Ground-state phase diagram of the 3-state Potts model on the edge-centred cubic lattice

The infinite edge-centred cubic lattice consists of the integer points (x, y, z) with no odd coordinate (type A) or one (type B), with metric R² = x² + y² + z². Each site has one of 3 colours s, and H = Σ J δ(sᵢ, sⱼ), counting each pair once, with couplings labelled by symmetry class.

class | R² | example | pairs per site
1 | 1 | (0,0,0) to (1,0,0), A–B | 3/2
2 | 2 | (1,0,0) to (0,1,0), B–B | 3
3 | 4 | (0,1,0) to (2,1,0), B–B, no site at its midpoint | 3/2

Bound the ground-state energy per site, E₀, for all real J₁, J₂ and J₃.

With spatial averages P = ⟨δ(sᵢ, sⱼ)⟩, the energy per site is E = (3/2)J₁P₁ + 3J₂P₂ + (3/2)J₃P₃. An inequality that holds in every state of a small cluster can be averaged over all the cluster's symmetry images. That makes it a linear constraint on these moments in any configuration, periodic or not. Below, a, b, c, … are the values on a cluster's sites, in order, and brackets give the classes of their pairs.

On the right triangle a (0,0,0), b (1,0,0), c (0,1,0) [ab, ac in class 1; bc in 2], weights −1, 1, 1 give ⟨Σ N²⟩ = 3 − 4P₁ + 2P₂ ≥ 1, or L₁ = 1 − 2P₁ + P₂ ≥ 0. Here N is the total weight of the sites of one colour, and 3 integers with a given sum have the least Σ N² when as equal as possible.
On the right triangle a (1,0,0), b (0,1,0), c (2,1,0) [ab, ac in 2; bc in 3], weights −1, 1, 1 give ⟨Σ N²⟩ = 3 − 4P₂ + 2P₃ ≥ 1, or L₂ = 1 − 2P₂ + P₃ ≥ 0.
On the square a (1,0,0), b (0,1,0), c (2,1,0), d (1,2,0) [ab, ac, bd, cd in 2; ad, bc in 3], unit weights give ⟨Σ N²⟩ = 4 + 8P₂ + 4P₃ ≥ 4+1+1, or L₃ = −1 + 4P₂ + 2P₃ ≥ 0.
On the tetrahedron a (0,0,0), b (1,0,0), c (0,1,0), d (0,0,1) [ab, ac, ad in 1; bc, bd, cd in 2], unit weights give ⟨Σ N²⟩ = 4 + 6P₁ + 6P₂ ≥ 4+1+1, or L₄ = −1 + 3P₁ + 3P₂ ≥ 0.
On the sites of L₄, weights −1, 1, 1, 1 give ⟨Σ N²⟩ = 4 − 6P₁ + 6P₂ ≥ 1+1, or L₅ = 1 − 3P₁ + 3P₂ ≥ 0.
On a (1,0,0), b (0,1,0), c (2,1,0), d (1,2,0), e (0,0,1), f (2,0,1), g (0,2,1), k (2,2,1), l (1,0,2), m (0,1,2), o (2,1,2), p (1,2,2), with [ab] for δ(a, b), add these lines, whose means follow the arrows:
  2([ab] + [ac] + [ae] + [af] + [bd] + [be] + [bg] + [cd] + [cf] + [ck] + [dg] + [dk] + [el] + [em] + [fl] + [fo] + [gm] + [gp] + [ko] + [kp] + [lm] + [lo] + [mp] + [op]) → 48P₂
  [ad] + [al] + [bc] + [bm] + [co] + [dp] + [ef] + [eg] + [fk] + [gk] + [lp] + [mo] → 12P₃
Over 3¹² states the least sum is 8, so L₆ = −2 + 12P₂ + 3P₃ ≥ 0.

These, with the obvious P₁ ≥ 0, P₃ ≥ 0 and 1 − P₃ ≥ 0, enclose a polytope with 14 vertices. As E is linear, its least value at a vertex bounds E₀ from below.

vertex | k with Lₖ = 0 | P₁ | P₂ | P₃ | E
I | 1, 2 | 1 | 1 | 1 | (3J₁ + 6J₂ + 3J₃)/2
II | 1, 5 | 2/3 | 1/3 | 1 | (2J₁ + 2J₂ + 3J₃)/2
III | 4, 5 | 1/3 | 0 | 1 | (J₁ + 3J₃)/2
IV | 2 | 0 | 1 | 1 | (6J₂ + 3J₃)/2
V | 4 | 0 | 1/3 | 1 | (2J₂ + 3J₃)/2
VI | 4, 5, 6 | 1/3 | 0 | 2/3 | (J₁ + 2J₃)/2
VII | 2 | 0 | 1/2 | 0 | 3J₂/2
VIII | 1, 2 | 3/4 | 1/2 | 0 | (9J₁ + 12J₂)/8
IX | 1, 5 | 2/3 | 1/3 | 0 | J₁ + J₂
X | 3, 5 | 7/12 | 1/4 | 0 | (7J₁ + 6J₂)/8
XI | 3, 4 | 1/12 | 1/4 | 0 | (J₁ + 6J₂)/8
XII | 4 | 0 | 1/3 | 0 | J₂
XIII | 3, 5, 6 | 5/12 | 1/12 | 1/3 | (5J₁ + 2J₂ + 4J₃)/8
XIV | 3, 4, 6 | 1/4 | 1/12 | 1/3 | (3J₁ + 2J₂ + 4J₃)/8

Periodic structures realize these:
I: colour 1 everywhere.
II: colour 1 where y ≡ 1 mod 2; otherwise colour 2 (4-site cell).
III: colour 1 at (1,0,0); colour 2 at (0,0,1); otherwise colour 3, with periods (2,0,0), (0,2,0), (0,0,2) (4-site cell).
IV: colour 1 on type A and colour 2 on type B.
V: colour 1 at (0,0,0); colour 2 at (0,0,1); otherwise colour 3, with periods (2,0,0), (0,2,0), (0,0,2) (4-site cell).
VI: colour 1 at (0,1,0), (1,0,2); colour 2 at (0,0,1), (0,0,3); otherwise colour 3, with periods (2,0,0), (0,2,0), (0,0,4) (8-site cell).
VII: colour 1 where x + y + z ≡ 0, 2 mod 4; colour 2 for 1; otherwise colour 3 (8-site cell).
VIII: colour 1 at (0,0,0), (1,0,0), (3,0,0), (0,1,0), (0,3,0), (0,0,1), (0,0,3); otherwise colour 2, with periods (2,2,2), (2,−2,2), (−2,2,2) (16-site cell).
IX: colour 1 at (0,1,0), (0,3,0); colour 2 at (0,0,0), (1,0,0), (3,0,0), (0,0,1), (0,0,3); otherwise colour 3, with periods (2,2,2), (2,−2,2), (−2,2,2) (16-site cell).
X: colour 1 at (0,0,0), (0,1,0), (0,3,0), (0,0,1), (0,0,3); colour 2 at (1,0,0), (2,0,0), (3,0,0), (2,1,0), (0,1,2); otherwise colour 3, with periods (2,2,2), (2,−2,2), (−2,2,2) (16-site cell).
XI: colour 1 at (0,0,0), (2,1,0), (1,2,0), (1,0,2), (0,1,2); colour 2 at (1,0,0), (3,0,0), (0,2,0), (0,0,1), (0,0,3); otherwise colour 3, with periods (2,2,2), (2,−2,2), (−2,2,2) (16-site cell).
XII: colour 1 at (0,0,0), (2,0,1), (0,2,1), (0,0,2); colour 2 at (2,0,0), (0,1,0), (1,2,0), (0,3,0), (1,0,2); otherwise colour 3, with periods (2,2,2), (2,−2,2), (−2,2,2) (16-site cell).
XIII: colour 1 at (2,1,0), (2,3,0), (0,0,1), (0,2,1), (2,1,2), (2,3,2), (0,0,3), (0,2,3); colour 2 at (0,0,0), (1,0,0), (2,0,0), (3,0,0), (2,2,0), (3,2,0), (2,2,1), (0,1,2), (2,2,2), (0,3,2), (2,2,3); otherwise colour 3, with periods (4,0,0), (0,4,0), (0,0,4) (32-site cell).
XIV: colour 1 at (0,0,0), (0,1,0), (0,3,0), (2,0,1), (2,2,1), (0,1,2), (0,3,2), (2,0,3), (2,2,3); colour 2 at (2,1,0), (0,2,0), (2,3,0), (0,0,1), (1,0,2), (2,0,2), (3,0,2), (0,2,2), (1,2,2), (3,2,2), (0,0,3); otherwise colour 3, with periods (4,0,0), (0,4,0), (0,0,4) (32-site cell).

As all 14 are realized, the bound is always exact. A realized vertex is a ground state wherever no adjacent vertex (in brackets) is lower, for example:
VIII: J₁ + 4J₂ + 4J₃ ≥ 0 (I), J₁ ≤ 0 (VII), J₁ + 4J₂ ≤ 0 (IX).
IX: J₃ ≥ 0 (II), J₁ + 4J₂ ≥ 0 (VIII), J₁ + 2J₂ ≤ 0 (X).
X: J₁ + 2J₂ ≥ 0 (IX), J₁ ≤ 0 (XI), 2J₃ ≥ J₁ + 2J₂ (XIII).
XI: J₁ ≥ 0 (X), 2J₂ ≥ J₁ (XII), J₁ + 2J₃ ≥ 2J₂ (XIV).
XII: J₃ ≥ 0 (V), J₂ ≥ 0 (VII), J₁ ≥ 2J₂ (XI).
XIII: 4J₃ ≥ J₁ + 2J₂ (VI), J₁ + 2J₂ ≥ 2J₃ (X), J₁ ≤ 0 (XIV).
XIV: J₁ + 4J₃ ≥ 2J₂ (VI), 2J₂ ≥ J₁ + 2J₃ (XI), J₁ ≥ 0 (XIII).

The last table starts from the box in which each moment has its own range, and admits the Lₖ by cluster size. It counts the region's vertices and those that a structure realizes. The searches whose results were kept took 0.7 s.

inequalities | vertices | realized | relative volume
none | 8 | 2 | 2.34
up to 3 sites | 8 | 4 | 1.22
up to 4 sites | 12 | 11 | 1.001
up to 12 sites | 14 | 14 | 1.000